BC₃²¹⁺ as a chain with a short middle bond: a lower bound from the local energy of a Jastrow function, built term by term from a shortlist

Two electrons move around these fixed nuclei, with positions (x, y, z) in bohr:
  1: charge 5 at (0, 0, −0.362)
  2: charge 6 at (0, 0, −0.128)
  3: charge 6 at (0, 0, 0.052)
  4: charge 6 at (0, 0, 0.286)
E is the ground-state energy. In atomic units, without the constant repulsion between the nuclei, H = −∇²/2 + V, where ∇ acts on the coordinates of both electrons, u is the distance between them, and V is 1/u plus the sum over electrons and nuclei of −(charge)/(distance). Write Δ for ∇².
A variational calculation with many Gaussians gives −168.203, a little above E (computed). The task is to prove a lower bound without a basis set.

Terms that are alike share a coefficient, and are written as sums:
  Σ is over all the nuclei
  Σ_A is over nucleus 1
  Σ_B is over nucleus 2
  Σ_C is over nucleus 3
  Σ_D is over nucleus 4
  Σ_L is over the pair (1, 2), 0.23 apart
  Σ_M is over the pair (3, 4), 0.23 apart
Inside a sum, a is an electron's distance from the first nucleus and b from the second. So |∇a| = 1 and Δa = 2/a, and c = ∇a·∇b is the cosine of the angle between the directions to the two nuclei. Also r² = x² + y² + z². A term for one electron stands for its sum over both.
Terms for both electrons depend on u and, inside a sum, on the electrons' distances a₁ and a₂ from the nucleus, on Hylleraas's coordinates s = a₁ + a₂ and t = a₁ − a₂, and on the scalar product h of their positions measured from it. In those terms p = a₁a₂, and c is instead h/p, the cosine of the angle between the electrons. Then
  |∇s|² = 2, |∇t|² = 2, |∇u|² = 2, |∇h|² = (s² + t²)/2, ∇s·∇t = 0, ∇s·∇u = s(1 − c)/u, ∇s·∇h = sc, ∇t·∇u = t(1 + c)/u, ∇t·∇h = −tc, ∇u·∇h = −u, Δs = 2s/p, Δt = −2t/p, Δu = 4/u, Δh = 0.

The local energy of φ = exp(−S) is
  W = Hφ/φ = V + ΔS/2 − |∇S|²/2.
For any state ψ, integration by parts gives ⟨ψ|H − W|ψ⟩ = ∫|∇ψ − ψ∇φ/φ|²/2 ≥ 0, so E ≥ inf W (Barta's inequality). Here S must be finite inside the region. It may have cusps, but no kink across a surface, which would add a delta function to W. W is concave in the coefficients of S, so optimizing them is a convex problem with one constraint for each configuration, and only a few constraints are active. Adding a multiple of f to S changes W at the rate Δf/2 − ∇S·∇f. It can raise the best bound by at most its coefficient times the sum of these rates, weighted by the active constraints' Lagrange multipliers. Limits are for ε → 0⁺. Where W diverges, the constraint is that its leading coefficient is not negative, and the rates are those of that coefficient. The rates use the printed coefficients. Multipliers and optimized values are only computed. The multipliers add up to 1, apart from those where W diverges, and negligible ones are left out. “Proved” means that W ≥ the bound was verified for all configurations by interval arithmetic on boxes, with 1/r as a coordinate far away, and with each pole bounded through its coefficient. In six dimensions that is costly, so only the last S is proved. To keep it affordable, the optimization holds the coefficient of each pole at a nucleus above 0.072, and that of 1/u above 0.15. The proved bound is rounded down, and the gaps and the final percentage come from the printed energies.

Start with S = α Σ_A(a) + β Σ_B(a) + γ Σ_C(a) + δ Σ_D(a), a product of orbitals on all the nuclei. W's poles at the nuclei must not be negative, so α ≥ 5, β ≥ 6, γ ≥ 6 and δ ≥ 6. But far away all the ∇a are parallel, so |∇S|² tends to at least 1058, and the best bound is only −529. S needs each cusp only near its own nucleus.

The first new term comes from a scan of logarithms and reciprocals of sums over the nuclei, with constants sized from the charges and the variational calculation. Every candidate in turn is added, with all the coefficients roughly optimized, and one is picked by how much of the gap to the computed E it closes, with a penalty for its length. The other candidates shown are sampled afterwards, favouring those that gain, but leaving out any that beat it or nearly tie.

Round 1. About 220 candidates are tried for a term ηf, including these:
  f = ln(Σ_A(exp(−12a)) + 2 Σ_B(exp(−12a)) + Σ_C(exp(−12a)) + Σ_D(exp(−12a))).
  f = ln(Σ(exp(−3a))), for which, with m for the sum, ∇m = Σ((−3 exp(−3a))∇a), Δm = Σ((9 − 6/a) exp(−3a)) and Δf = Δm/m − |∇m|²/m².
  f = ln(0.5 Σ_A(exp(−8a)) + Σ_B(exp(−8a)) + Σ_C(exp(−8a)) + Σ_D(exp(−8a))).
With all the coefficients optimized again:
  f | best η | bound
  ln(Σ_A(exp(−12a)) + 2 Σ_B(exp(−12a)) + Σ_C(exp(−12a)) + Σ_D(exp(−12a))) | −0.45 | −180
  ln(Σ(exp(−3a))) | −4.8 | −178
  ln(0.5 Σ_A(exp(−8a)) + Σ_B(exp(−8a)) + Σ_C(exp(−8a)) + Σ_D(exp(−8a))) | −0.79 | −174
Keep ln(0.5 Σ_A(exp(−8a)) + Σ_B(exp(−8a)) + Σ_C(exp(−8a)) + Σ_D(exp(−8a))), so that S = α Σ_A(a) + β Σ_B(a) + γ Σ_C(a) + δ Σ_D(a) + η ln(0.5 Σ_A(exp(−8a)) + Σ_B(exp(−8a)) + Σ_C(exp(−8a)) + Σ_D(exp(−8a))).
Refined further, the optimum has η ≈ −0.794, δ ≈ 1.29, γ ≈ 1.59, β ≈ 1.37 and α ≈ 1.13, and before rounding gives inf W ≈ −173.9 (computed), which leaves a gap of 5.7 to the computed E.
At the optimum, the active constraints are:
  (1) electron 1 at (0.145, 0, −0.021), 0.16 from nucleus 3; electron 2 at (−0.145, 0, −0.021), 0.16 from nucleus 3; u ≈ 0.29: multiplier 0.65
  (2) electron 1 at (−0.012, 0, 0.095), 0.045 from nucleus 3; electron 2 at (0.08, 0, −0.189), 0.10 from nucleus 2; u ≈ 0.30: multiplier 0.24
  (3) electron 1 at (0, 0, −0.174), 0.046 from nucleus 2; electron 2 at (0, 0, 0.395), 0.11 from nucleus 4; u ≈ 0.57: multiplier 0.06
  (4) electron 1 at (0, 0, 0.4), 0.11 from nucleus 4; electron 2 at (0.11, 0, −0.04), 0.14 from nuclei 2 and 3; u ≈ 0.45: multiplier 0.05
  (5) electron 1 at (ε, 0, −0.128), on nucleus 2; electron 2 at (0.05, 0, 0.09), 0.063 from nucleus 3; u ≈ 0.22: εW → β − 5.92η − 6 (to three digits), multiplier 1.7

Later terms often gain nothing until others are there, so a larger search, which is not shown, first makes a shortlist. From about 320 simple terms, sized in the same way, it adds many to S, picking each to reduce the mean square of W's shortfall below a goal near the computed E. It then drops the least useful of them until nine are left, and repeats the adding and dropping twice more.
The later rounds go back to the S of round 1, and only decide in what order to add these terms, and when to stop. Each optimizes roughly with every unused one, then fully with the three that look best, and keeps the best of those. Their pairs are tried too, and the best pair is kept instead if it does clearly better and none of the three gains much alone. Only then are the pairs shown, without near-ties. A few other terms are drawn at random for comparison. They are never kept, and are left out if they nearly tie with the best of the three, or beat it.

Round 2. The shortlist has nine candidates for a term ζf, and these look best:
  f = Σ(h/(0.5 + s)), Δf = Σ(−2hs/(p(0.5 + s)²) − 2sc/(0.5 + s)² + 4h/(0.5 + s)³).
  f = Σ(u/(0.5 + s)²), Δf = Σ(4/(u(0.5 + s)²) − 4s(1 − c)/(u(0.5 + s)³) − 4su/(p(0.5 + s)³) + 12u/(0.5 + s)⁴).
  f = Σ(h/(0.1 + s)), Δf = Σ(−2hs/(p(0.1 + s)²) − 2sc/(0.1 + s)² + 4h/(0.1 + s)³).
Others, for comparison:
  f = 1/(1/200 + r²), Δf = 8r²/(1/200 + r²)³ − 6/(1/200 + r²)².
  f = ln(Σ(1/(0.5 + a))), for which, with m for the sum, ∇m = Σ((−1/(0.5 + a)²)∇a), Δm = Σ(2/(0.5 + a)³ − 2/(a(0.5 + a)²)) and Δf = Δm/m − |∇m|²/m².
  f = Σ_B(ln(0.05 + a²)), Δf = Σ_B(6/(0.05 + a²) − 4a²/(0.05 + a²)²).
With all the coefficients optimized again:
  f | rates at (1), (2), (3), (4), (5) | weighted sum | best ζ | bound
  Σ(h/(0.5 + s)) | 9.9, 7.6, 18, 3.6, 0 | 9.5 | 0.10 | −173.2
  Σ(u/(0.5 + s)²) | −41, −55, −37, −14, −1.2 | −45 | −0.031 | −173.0
  Σ(h/(0.1 + s)) | 17, 15, 27, 7.2, 0 | 17 | 0.062 | −173.2
  1/(1/200 + r²) | 7800, 5900, 3000, 5100, 0 | 6900 | 0.000023 | −173.7
  ln(Σ(1/(0.5 + a))) | 5.79, −10.2, −0.142, 9.10, −0.675 | 0.61 | 0.70 | −173.7
  Σ_B(ln(0.05 + a²)) | −5.0, 7.4, 7.9, −21, 0 | −2.1 | no gain (meaning under about 1% of what is left to gain)
Keep Σ(u/(0.5 + s)²), so that S = α Σ_A(a) + β Σ_B(a) + γ Σ_C(a) + δ Σ_D(a) + η ln(0.5 Σ_A(exp(−8a)) + Σ_B(exp(−8a)) + Σ_C(exp(−8a)) + Σ_D(exp(−8a))) + ζ Σ(u/(0.5 + s)²).
Refined further, the optimum has ζ ≈ −0.0313, η ≈ −0.813, δ ≈ 1.31, γ ≈ 1.48, β ≈ 1.26 and α ≈ 1.17, and before rounding gives inf W ≈ −173 (computed), which leaves a gap of 4.8.
At the optimum, the active constraints are:
  (1) electron 1 at (0.078, 0, 0.076), 0.082 from nucleus 3; electron 2 at (0.124, 0, −0.164), 0.13 from nucleus 2; u ≈ 0.24: multiplier 0.78
  (2) electron 1 at (0.09, 0, −0.04), 0.13 from nuclei 2 and 3; electron 2 at (0, 0, 0.42), 0.13 from nucleus 4; u ≈ 0.47: multiplier 0.15
  (3) electron 1 at (−0.13, 0, −0.02), 0.15 from nucleus 3; electron 2 at (0.13, 0, −0.02), 0.15 from nucleus 3; u ≈ 0.26: multiplier 0.07
  (4) electron 1 at (ε, 0, −0.128), on nucleus 2; electron 2 at (0.8/ε, 0, 0.6/ε), far away: εW → β − 5.92η − 6 (to three digits), multiplier 2.1

Round 3. The shortlist has eight candidates for a term κf, and these look best:
  f = ln(Σ_A(exp(−6a)) + Σ_B(exp(−6a)) + Σ_C(exp(−6a)) + 10 Σ_D(exp(−6a))).
  f = Σ_M((a − b)³), Δf = Σ_M(−6a²/b + 30a + 6b²/a − 30b − 12ac + 12bc).
  f = 1/Σ(a), for which, with m for the sum, ∇m = Σ((1)∇a), Δm = Σ(2/a) and Δf = 2|∇m|²/m³ − Δm/m².
Others, for comparison:
  f = Σ_B(t²u/(0.1 + s)³), Δf = Σ_B(4t²(2 + c)/(u(0.1 + s)³) + 4u/(0.1 + s)³ − 4t²u/(p(0.1 + s)³) + 6st²(c − 1)/(u(0.1 + s)⁴) − 6st²u/(p(0.1 + s)⁴) + 24t²u/(0.1 + s)⁵).
  f = ln(Σ(1/(0.3 + a)²)), for which, with m for the sum, ∇m = Σ((−2/(0.3 + a)³)∇a), Δm = Σ(6/(0.3 + a)⁴ − 4/(a(0.3 + a)³)) and Δf = Δm/m − |∇m|²/m².
  f = Σ_L(ab/(a + b)), Δf = Σ_L(2a/(b(a + b)) + 2b/(a(a + b)) + 2c/(a + b) − 2a(2 + c)/(a + b)² − 2b(2 + c)/(a + b)² + 4ab(1 + c)/(a + b)³).
  f = Σ_L(a/(0.5 + b)), Δf = Σ_L(2/(a(0.5 + b)) − 2a/(b(0.5 + b)²) − 2c/(0.5 + b)² + 2a/(0.5 + b)³).
With all the coefficients optimized again:
  f | rates at (1), (2), (3), (4) | weighted sum | best κ | bound
  ln(Σ_A(exp(−6a)) + Σ_B(exp(−6a)) + Σ_C(exp(−6a)) + 10 Σ_D(exp(−6a))) | 3.5, 27, 20, −2.5 | 2.9 | 0.12 | −172.6
  Σ_M((a − b)³) | −0.79, −0.68, −0.48, 0 | −0.75 | −1.4 | −172.4
  1/Σ(a) | 7.3, 7.8, 13, −1.5 | 4.6 | 0.080 | −172.7
  Σ_B(t²u/(0.1 + s)³) | 7.3, −2.5, 6.2, 0 | 5.8 | no gain
  ln(Σ(1/(0.3 + a)²)) | 7.3, 26, 18, −3.5 | 3.5 | 0.15 | −172.8
  Σ_L(ab/(a + b)) | −1.74, −3.87, −0.822, 1.00 | 0.10 | no gain
  Σ_L(a/(0.5 + b)) | 3.31, −4.29, −0.962, −0.936 | −0.095 | no gain
Keep Σ_M((a − b)³), so that S = α Σ_A(a) + β Σ_B(a) + γ Σ_C(a) + δ Σ_D(a) + η ln(0.5 Σ_A(exp(−8a)) + Σ_B(exp(−8a)) + Σ_C(exp(−8a)) + Σ_D(exp(−8a))) + ζ Σ(u/(0.5 + s)²) + κ Σ_M((a − b)³).
Refined further, the optimum has κ ≈ −1.49, ζ ≈ −0.0309, η ≈ −0.812, δ ≈ 1.04, γ ≈ 1.71, β ≈ 1.26 and α ≈ 1.16, and before rounding gives inf W ≈ −172.4 (computed), which leaves a gap of 4.2.
At the optimum, the active constraints are:
  (1) electron 1 at (0.1, 0, −0.16), 0.10 from nucleus 2; electron 2 at (0.12, 0, 0.1), 0.13 from nucleus 3; u ≈ 0.26: multiplier 0.66
  (2) electron 1 at (−0.012, 0.098, −0.063), 0.12 from nucleus 2; electron 2 at (0.14, 0, 0.103), 0.15 from nucleus 3; u ≈ 0.25: multiplier 0.26
  (3) electron 1 at (0.08, 0, −0.05), 0.11 from nucleus 2; electron 2 at (0, 0, 0.42), 0.13 from nucleus 4; u ≈ 0.48: multiplier 0.08
  (4) electron 1 at (ε, 0, 0.052), on nucleus 3; electron 2 at (0.9/ε, 0, 0.4/ε), far away: εW → γ − 5.68η + 0.164κ − 6 (to three digits), multiplier 2.6
  (5) electron 1 at (ε, 0, −0.128), on nucleus 2; electron 2 at (0.8/ε, 0, 0.6/ε), far away: εW → β − 5.92η − 6 (to three digits), multiplier 1.3

Round 4. The shortlist has seven candidates for a term νf, and these look best:
  f = z²/(0.05 + r²), Δf = 2/(0.05 + r²) − 14z²/(0.05 + r²)² + 8r²z²/(0.05 + r²)³.
  f = Σ_M((a − b)⁴), Δf = Σ_M(8(a − b)³/a − 8(a − b)³/b + 24(1 − c)(a − b)²).
  f = Σ(h/(0.1 + s)).
Others, for comparison:
  f = Σ_M(ln(0.005 + ab)), Δf = Σ_M(2a/(b(0.005 + ab)) + 2b/(a(0.005 + ab)) + 2c/(0.005 + ab) − a²/(0.005 + ab)² − b²/(0.005 + ab)² − 2abc/(0.005 + ab)²).
  f = ln(Σ_A(exp(−6a)) + 0.5 Σ_B(exp(−6a)) + Σ_C(exp(−6a)) + Σ_D(exp(−6a))).
With all the coefficients optimized again:
  f | rates at (1), (2), (3), (4), (5) | weighted sum | best ν | bound
  z²/(0.05 + r²) | −12, 11, −6.1, 0, 0 | −5.5 | −0.050 | −172.3
  Σ_M((a − b)⁴) | 0.072, 0.067, −0.29, −0.051, 0 | −0.091 | −14 | −171.7
  Σ(h/(0.1 + s)) | −7.1, 1.8, 6.9, 0, 0 | −3.7 | −0.052 | −172.2
  Σ_M(ln(0.005 + ab)) | −48, −40, −75, 47, 0 | 74 | 0.0072 | −172.1
  ln(Σ_A(exp(−6a)) + 0.5 Σ_B(exp(−6a)) + Σ_C(exp(−6a)) + Σ_D(exp(−6a))) | 15, 15, 25, −4.0, −2.6 | 2.0 | 0.064 | −172.3
Keep Σ_M((a − b)⁴), so that S = α Σ_A(a) + β Σ_B(a) + γ Σ_C(a) + δ Σ_D(a) + η ln(0.5 Σ_A(exp(−8a)) + Σ_B(exp(−8a)) + Σ_C(exp(−8a)) + Σ_D(exp(−8a))) + ζ Σ(u/(0.5 + s)²) + κ Σ_M((a − b)³) + ν Σ_M((a − b)⁴).
Refined further, the optimum has ν ≈ −13.6, κ ≈ −5.74, ζ ≈ −0.0307, η ≈ −0.777, δ ≈ 0.887, γ ≈ 1.9, β ≈ 1.47 and α ≈ 1.14, and before rounding gives inf W ≈ −171.7 (computed), which leaves a gap of 3.5.
At the optimum, the active constraints with the largest multipliers, apart from those where W diverges, are:
  (1) electron 1 at (0.115, 0, −0.159), 0.12 from nucleus 2; electron 2 at (0.131, 0, 0.143), 0.16 from nucleus 3; u ≈ 0.30: multiplier 0.283
  (2) electron 1 at (0.081, 0, 0.056), 0.081 from nucleus 3; electron 2 at (0.128, 0, −0.185), 0.14 from nucleus 2; u ≈ 0.25: multiplier 0.29
  (3) electron 1 at (0.113, 0, −0.082), 0.12 from nucleus 2; electron 2 at (0.135, 0, 0.165), 0.18 from nuclei 3 and 4; u ≈ 0.25: multiplier 0.25
  (4) electron 1 at (0.14, 0, −0.03), 0.16 from nucleus 3; electron 2 at (−0.14, 0, −0.03), 0.16 from nucleus 3; u ≈ 0.28: multiplier 0.17

Round 5. The shortlist has six candidates for a term τf, and these look best:
  f = Σ(h/(0.1 + s)).
  f = 1/Σ(a).
  f = Σ(h/(0.5 + s)).
With all the coefficients optimized again:
  f | best τ | bound
  Σ(h/(0.1 + s)) | −0.056 | −171.5
  1/Σ(a) | 0.086 | −171.4
  Σ(h/(0.5 + s)) | −0.067 | −171.6
Some pairs, as τf + ξg:
  f | g | best τ, ξ | bound
  Σ(h/(0.1 + s)) | Σ(h/(0.5 + s)) | −0.28, 0.38 | −171.5
  1/Σ(a) | Σ(h/(0.1 + s)) | 0.075, −0.052 | −171.2
Keep 1/Σ(a) and Σ(h/(0.1 + s)), so that S = α Σ_A(a) + β Σ_B(a) + γ Σ_C(a) + δ Σ_D(a) + η ln(0.5 Σ_A(exp(−8a)) + Σ_B(exp(−8a)) + Σ_C(exp(−8a)) + Σ_D(exp(−8a))) + ζ Σ(u/(0.5 + s)²) + κ Σ_M((a − b)³) + ν Σ_M((a − b)⁴) + τ/Σ(a) + ξ Σ(h/(0.1 + s)).
Refined further, the optimum has ξ ≈ −0.052, τ ≈ 0.0775, ν ≈ −11.7, κ ≈ −5.13, ζ ≈ −0.0542, η ≈ −0.786, δ ≈ 0.858, γ ≈ 1.96, β ≈ 1.53 and α ≈ 1.09, and before rounding gives inf W ≈ −171.2 (computed), which leaves a gap of 3.0.
At the optimum, the active constraints with the largest multipliers, apart from those where W diverges, are:
  (1) electron 1 at (0.078, 0, −0.053), 0.11 from nucleus 2; electron 2 at (0.113, 0, 0.149), 0.15 from nucleus 3; u ≈ 0.21: multiplier 0.39
  (2) electron 1 at (0.09, 0, −0.01), 0.11 from nucleus 3; electron 2 at (0, 0, −0.5), 0.14 from nucleus 1; u ≈ 0.50: multiplier 0.18
  (3) electron 1 at (0.08, 0, 0.01), 0.090 from nucleus 3; electron 2 at (0.09, 0, −0.2), 0.12 from nucleus 2; u ≈ 0.21: multiplier 0.15
  (4) electron 1 at (−0.1, 0, −0.2), 0.12 from nucleus 2; electron 2 at (0.13, 0, 0.14), 0.16 from nucleus 3; u ≈ 0.41: multiplier 0.13

Round 6. The shortlist has four candidates for a term θf, and these look best:
  f = z²/(0.05 + r²).
  f = ln(0.7 Σ_A(exp(−12a)) + Σ_B(exp(−12a)) + Σ_C(exp(−12a)) + Σ_D(exp(−12a))).
  f = ln(Σ_A(exp(−6a)) + Σ_B(exp(−6a)) + Σ_C(exp(−6a)) + 10 Σ_D(exp(−6a))).
Others, for comparison:
  f = ln(Σ_A(exp(−8a)) + Σ_B(exp(−8a)) + 0.5 Σ_C(exp(−8a)) + Σ_D(exp(−8a))).
  f = ln(Σ(1/(0.05 + a)²)), for which, with m for the sum, ∇m = Σ((−2/(0.05 + a)³)∇a), Δm = Σ(6/(0.05 + a)⁴ − 4/(a(0.05 + a)³)) and Δf = Δm/m − |∇m|²/m².
With all the coefficients optimized again:
  f | best θ | bound
  z²/(0.05 + r²) | −0.032 | −171.1
  ln(0.7 Σ_A(exp(−12a)) + Σ_B(exp(−12a)) + Σ_C(exp(−12a)) + Σ_D(exp(−12a))) | 0.18 | −170.8
  ln(Σ_A(exp(−6a)) + Σ_B(exp(−6a)) + Σ_C(exp(−6a)) + 10 Σ_D(exp(−6a))) | −0.21 | −170.7
  ln(Σ_A(exp(−8a)) + Σ_B(exp(−8a)) + 0.5 Σ_C(exp(−8a)) + Σ_D(exp(−8a))) | no gain
  ln(Σ(1/(0.05 + a)²)) | no gain
Keep ln(Σ_A(exp(−6a)) + Σ_B(exp(−6a)) + Σ_C(exp(−6a)) + 10 Σ_D(exp(−6a))), so that S = α Σ_A(a) + β Σ_B(a) + γ Σ_C(a) + δ Σ_D(a) + η ln(0.5 Σ_A(exp(−8a)) + Σ_B(exp(−8a)) + Σ_C(exp(−8a)) + Σ_D(exp(−8a))) + ζ Σ(u/(0.5 + s)²) + κ Σ_M((a − b)³) + ν Σ_M((a − b)⁴) + τ/Σ(a) + ξ Σ(h/(0.1 + s)) + θ ln(Σ_A(exp(−6a)) + Σ_B(exp(−6a)) + Σ_C(exp(−6a)) + 10 Σ_D(exp(−6a))).
Refined further, the optimum has θ ≈ −0.207, ξ ≈ −0.031, τ ≈ 0.202, ν ≈ −11.3, κ ≈ −5.57, ζ ≈ −0.0492, η ≈ −0.683, δ ≈ −0.029, γ ≈ 2.51, β ≈ 1.81 and α ≈ 0.945, and before rounding gives inf W ≈ −170.74 (computed), which leaves a gap of 2.5.
At the optimum, the active constraints with the largest multipliers, apart from those where W diverges, are:
  (1) electron 1 at (0.072, 0, −0.073), 0.091 from nucleus 2; electron 2 at (0.117, 0, 0.159), 0.16 from nucleus 3; u ≈ 0.24: multiplier 0.359
  (2) electron 1 at (0.08, 0, −0.18), 0.095 from nucleus 2; electron 2 at (−0.16, 0, 0.39), 0.19 from nucleus 4; u ≈ 0.62: multiplier 0.24
  (3) electron 1 at (0.049, 0, 0.075), 0.054 from nucleus 3; electron 2 at (0.134, 0, −0.176), 0.14 from nucleus 2; u ≈ 0.27: multiplier 0.21
  (4) electron 1 at (0.075, 0, −0.005), 0.094 from nucleus 3; electron 2 at (0.101, 0, −0.191), 0.12 from nucleus 2; u ≈ 0.19: multiplier 0.09

Round 7. The shortlist has three candidates for a term ωf:
  f = ln(0.7 Σ_A(exp(−12a)) + Σ_B(exp(−12a)) + Σ_C(exp(−12a)) + Σ_D(exp(−12a))).
  f = z²/(0.05 + r²).
  f = Σ(h/(0.5 + s)).
Others, for comparison:
  f = Σ_L(a/(a + b)), Δf = Σ_L(2/(a(a + b)) − 2(2 + c)/(a + b)² − 2a/(b(a + b)²) + 4a(1 + c)/(a + b)³).
  f = Σ(u³/(0.5 + s)³), Δf = Σ(24u/(0.5 + s)³ − 18su(1 − c)/(0.5 + s)⁴ − 6su³/(p(0.5 + s)⁴) + 24u³/(0.5 + s)⁵).
  f = 1/(0.02 + r²), Δf = 8r²/(0.02 + r²)³ − 6/(0.02 + r²)².
  f = Σ_C(√(0.05 + a²)), Δf = Σ_C(3/√(0.05 + a²) − a²/((0.05 + a²)√(0.05 + a²))).
With all the coefficients optimized again:
  f | best ω | bound
  ln(0.7 Σ_A(exp(−12a)) + Σ_B(exp(−12a)) + Σ_C(exp(−12a)) + Σ_D(exp(−12a))) | 0.12 | −170.59
  z²/(0.05 + r²) | −0.055 | −170.44
  Σ(h/(0.5 + s)) | 0.26 | −170.60
  Σ_L(a/(a + b)) | no gain
  Σ(u³/(0.5 + s)³) | −0.072 | −170.68
  1/(0.02 + r²) | no gain
  Σ_C(√(0.05 + a²)) | no gain
Keep z²/(0.05 + r²), so that S = α Σ_A(a) + β Σ_B(a) + γ Σ_C(a) + δ Σ_D(a) + η ln(0.5 Σ_A(exp(−8a)) + Σ_B(exp(−8a)) + Σ_C(exp(−8a)) + Σ_D(exp(−8a))) + ζ Σ(u/(0.5 + s)²) + κ Σ_M((a − b)³) + ν Σ_M((a − b)⁴) + τ/Σ(a) + ξ Σ(h/(0.1 + s)) + θ ln(Σ_A(exp(−6a)) + Σ_B(exp(−6a)) + Σ_C(exp(−6a)) + 10 Σ_D(exp(−6a))) + ωz²/(0.05 + r²).
Refined further, the optimum has ω ≈ −0.0594, θ ≈ −0.26, ξ ≈ −0.0301, τ ≈ 0.265, ν ≈ −8.16, κ ≈ −4.7, ζ ≈ −0.0532, η ≈ −0.621, δ ≈ −0.4, γ ≈ 2.89, β ≈ 2.14 and α ≈ 0.733, and before rounding gives inf W ≈ −170.45 (computed), which leaves a gap of 2.2.
At the optimum, the active constraints with the largest multipliers, apart from those where W diverges, are:
  (1) electron 1 at (0.24, 0, −0.07), 0.25 from nucleus 2; electron 2 at (−0.24, 0, −0.07), 0.25 from nucleus 2; u ≈ 0.48: multiplier 0.23
  (2) electron 1 at (0.08, 0, 0), 0.095 from nucleus 3; electron 2 at (0.24, 0, −0.18), 0.25 from nucleus 2; u ≈ 0.24: multiplier 0.24
  (3) electron 1 at (0.09, 0, −0.066), 0.11 from nucleus 2; electron 2 at (0.041, 0, 0.158), 0.11 from nucleus 3; u ≈ 0.23: multiplier 0.22
  (4) electron 1 at (0.094, 0, 0.008), 0.10 from nucleus 3; electron 2 at (0.076, 0, −0.204), 0.11 from nucleus 2; u ≈ 0.21: multiplier 0.19

Round 8. The shortlist has two candidates for a term σf:
  f = Σ(h/(0.5 + s)).
  f = ln(0.7 Σ_A(exp(−12a)) + Σ_B(exp(−12a)) + Σ_C(exp(−12a)) + Σ_D(exp(−12a))).
Others, for comparison:
  f = Σ_D(ln(0.05 + a)), Δf = Σ_D(2/(a(0.05 + a)) − 1/(0.05 + a)²).
  f = Σ_B(t²/(0.1 + s + u)), Δf = Σ_B(4/(0.1 + s + u) − 4t²/(p(0.1 + s + u)) − 4t²(2 + c)/(u(0.1 + s + u)²) − 2st²/(p(0.1 + s + u)²) + 4st²(1 − c)/(u(0.1 + s + u)³) + 8t²/(0.1 + s + u)³).
With all the coefficients optimized again:
  f | best σ | bound
  Σ(h/(0.5 + s)) | 0.30 | −170.36
  ln(0.7 Σ_A(exp(−12a)) + Σ_B(exp(−12a)) + Σ_C(exp(−12a)) + Σ_D(exp(−12a))) | 0.094 | −170.09
  Σ_D(ln(0.05 + a)) | 0.0096 | −170.42
  Σ_B(t²/(0.1 + s + u)) | no gain
Keep ln(0.7 Σ_A(exp(−12a)) + Σ_B(exp(−12a)) + Σ_C(exp(−12a)) + Σ_D(exp(−12a))), so that S = α Σ_A(a) + β Σ_B(a) + γ Σ_C(a) + δ Σ_D(a) + η ln(0.5 Σ_A(exp(−8a)) + Σ_B(exp(−8a)) + Σ_C(exp(−8a)) + Σ_D(exp(−8a))) + ζ Σ(u/(0.5 + s)²) + κ Σ_M((a − b)³) + ν Σ_M((a − b)⁴) + τ/Σ(a) + ξ Σ(h/(0.1 + s)) + θ ln(Σ_A(exp(−6a)) + Σ_B(exp(−6a)) + Σ_C(exp(−6a)) + 10 Σ_D(exp(−6a))) + ωz²/(0.05 + r²) + σ ln(0.7 Σ_A(exp(−12a)) + Σ_B(exp(−12a)) + Σ_C(exp(−12a)) + Σ_D(exp(−12a))).
Refined further, the optimum has σ ≈ 0.0948, ω ≈ −0.0588, θ ≈ −0.153, ξ ≈ −0.03, τ ≈ 0.287, ν ≈ −6.77, κ ≈ −4.59, ζ ≈ −0.0501, η ≈ −0.864, δ ≈ −0.163, γ ≈ 2.72, β ≈ 1.97 and α ≈ 0.715, and before rounding gives inf W ≈ −170.1 (computed), which leaves a gap of 1.9.
At the optimum, the active constraints with the largest multipliers, apart from those where W diverges, are:
  (1) electron 1 at (0.065, 0, −0.094), 0.073 from nucleus 2; electron 2 at (0.108, 0, 0.115), 0.13 from nucleus 3; u ≈ 0.21: multiplier 0.29
  (2) electron 1 at (0.27, 0, −0.03), 0.28 from nucleus 3; electron 2 at (−0.27, 0, −0.03), 0.28 from nucleus 3; u ≈ 0.54: multiplier 0.21
  (3) electron 1 at (0.088, 0, 0.043), 0.088 from nucleus 3; electron 2 at (0.071, 0, −0.186), 0.092 from nucleus 2; u ≈ 0.23: multiplier 0.19
  (4) electron 1 at (0.073, 0, 0.03), 0.076 from nucleus 3; electron 2 at (0.265, 0, −0.163), 0.27 from nucleus 2; u ≈ 0.27: multiplier 0.14

Round 9. The shortlist has one candidate for a term λf:
  f = Σ(h/(0.5 + s)).
Others, for comparison:
  f = Σ_D(1/(0.005 + a²)), Δf = Σ_D(8a²/(0.005 + a²)³ − 6/(0.005 + a²)²).
  f = 1/(1/200 + r²).
With all the coefficients optimized again:
  f | best λ | bound
  Σ(h/(0.5 + s)) | 0.40 | −169.88
  Σ_D(1/(0.005 + a²)) | no gain
  1/(1/200 + r²) | 0.000010 | −170.05
Keep Σ(h/(0.5 + s)), so that S = α Σ_A(a) + β Σ_B(a) + γ Σ_C(a) + δ Σ_D(a) + η ln(0.5 Σ_A(exp(−8a)) + Σ_B(exp(−8a)) + Σ_C(exp(−8a)) + Σ_D(exp(−8a))) + ζ Σ(u/(0.5 + s)²) + κ Σ_M((a − b)³) + ν Σ_M((a − b)⁴) + τ/Σ(a) + ξ Σ(h/(0.1 + s)) + θ ln(Σ_A(exp(−6a)) + Σ_B(exp(−6a)) + Σ_C(exp(−6a)) + 10 Σ_D(exp(−6a))) + ωz²/(0.05 + r²) + σ ln(0.7 Σ_A(exp(−12a)) + Σ_B(exp(−12a)) + Σ_C(exp(−12a)) + Σ_D(exp(−12a))) + λ Σ(h/(0.5 + s)).
Refined further, the optimum has λ ≈ 0.405, σ ≈ 0.116, ω ≈ −0.0637, θ ≈ −0.161, ξ ≈ −0.301, τ ≈ 0.291, ν ≈ −5.73, κ ≈ −4.46, ζ ≈ −0.0609, η ≈ −0.906, δ ≈ −0.251, γ ≈ 2.72, β ≈ 1.93 and α ≈ 0.678, and before rounding gives inf W ≈ −169.88 (computed), which leaves a gap of 1.7.

With the coefficients rounded one at a time, optimizing the rest again, and with room left for the interval arithmetic,
  S = 0.68 Σ_A(a) + 1.91 Σ_B(a) + 2.7 Σ_C(a) − 0.24 Σ_D(a) − 0.919 ln(0.5 Σ_A(exp(−8a)) + Σ_B(exp(−8a)) + Σ_C(exp(−8a)) + Σ_D(exp(−8a))) − 0.06 Σ(u/(0.5 + s)²) − 4.5 Σ_M((a − b)³) − 6 Σ_M((a − b)⁴) + 0.3/Σ(a) − 0.3 Σ(h/(0.1 + s)) − 0.16 ln(Σ_A(exp(−6a)) + Σ_B(exp(−6a)) + Σ_C(exp(−6a)) + 10 Σ_D(exp(−6a))) − 0.06z²/(0.05 + r²) + 0.12 ln(0.7 Σ_A(exp(−12a)) + Σ_B(exp(−12a)) + Σ_C(exp(−12a)) + Σ_D(exp(−12a))) + 0.4 Σ(h/(0.5 + s))
is proved to give E ≥ −170.1. Without the electrons' repulsion the energy would be −173.21 (computed), so the bound recovers about 62% of what the repulsion adds.